The 0⁺ sectors of a biexciton of mass ratio 2.5

Two holes (1, 2) of charge +1 and mass 2.5 and two electrons (3, 4) of charge −1 and mass 1 move in continuous three-dimensional space, with H = Σ pᵢ²/2mᵢ + Σᵢ<ⱼ qᵢqⱼ/rᵢⱼ, ħ = 1 and zero total momentum. The orbital function has L = 0 and even parity. A sector is named by its signs under exchange of the holes and of the electrons, +1 for a spin singlet and −1 for a triplet. Where does each sector's continuum start, and can levels be proved to lie below it?

Bounds are rounded outwards (lower ones down, upper ones up). Binding energies and percentages come from the printed trial energies and the exact thresholds, and are rounded down.

A trial energy proves binding if it's below the lowest breakup that the sector's symmetry allows. An exciton has the reduced mass 5/7, levels at (−5/14)/n², and ⟨r⟩ = 2.10 in 1s. Two 1s excitons need a relative angular momentum ℓ = 0. Exchanging both the holes and the electrons swaps them, so the product of the signs must be (−1)^ℓ = +1. Excitons in different states can be combined with any signs. A verified local energy (Barta) puts the trion with two holes above −0.3819 and that with two electrons above −0.3756, which is higher than any threshold below.

The trial functions are sums of 1, 4, 12, 35, 100 and 300 correlated Gaussians, projected on each sector, optimized under a growing cap on their widths and evaluated in ball arithmetic. A last basis of 450 is optimized for four levels. Mean distances are uncertified.

Sector (+1, +1): the signs' product is +1, and the threshold is 1s + 1s, at (−5/14)(1 + 1) = −5/7 ≈ −0.71429.
Upper bounds: −0.65675, −0.72502, −0.74120, −0.74329, −0.74347, −0.74348 (41 s).
Four Ritz values: −0.74347, −0.71426, −0.71418, −0.71403.
At least one level is bound, by at least 0.0291. The lowest trial energy is 4.08% below the threshold. Its lowest trial state has ⟨r⟩ = 3.75 (hole–hole), 2.98 (hole–electron) and 4.08 (electron–electron).

Sector (+1, −1): the signs' product is −1, and the threshold is 1s + 2s, at (−5/14)(1 + 1/4) = −25/56 ≈ −0.44643.
Upper bounds: −0.40147, −0.46092, −0.47042, −0.47221, −0.47241, −0.47242 (24 s).
Four Ritz values: −0.47241, −0.44640, −0.44632, −0.44630.
At least one level is bound, by at least 0.0259. The lowest trial energy is 5.82% below the threshold. Its lowest trial state has ⟨r⟩ = 4.58 (hole–hole), 5.89 (hole–electron) and 9.04 (electron–electron).

Sector (−1, +1): the signs' product is −1, and the threshold is 1s + 2s, at (−5/14)(1 + 1/4) = −25/56 ≈ −0.44643.
Upper bounds: −0.40658, −0.46110, −0.47759, −0.48059, −0.48090, −0.48092 (42 s).
Four Ritz values: −0.48092, −0.44640, −0.44635, −0.44625.
At least one level is bound, by at least 0.0344. The lowest trial energy is 7.72% below the threshold. Its lowest trial state has ⟨r⟩ = 7.36 (hole–hole), 5.30 (hole–electron) and 5.00 (electron–electron).

Sector (−1, −1): the signs' product is +1, and the threshold is 1s + 1s, at (−5/14)(1 + 1) = −5/7 ≈ −0.71429.
Upper bounds: −0.63481, −0.70263, −0.71191, −0.71375, −0.71399, −0.71424 (22 s).
Four Ritz values: −0.71426, −0.71420, −0.71409, −0.71391.
The best, −0.71426, isn't below the threshold, which neither proves nor excludes binding.

The trial energies for (+1, −1) and (−1, +1) lie above two 1s excitons, at −5/7, and would prove nothing without the symmetry argument.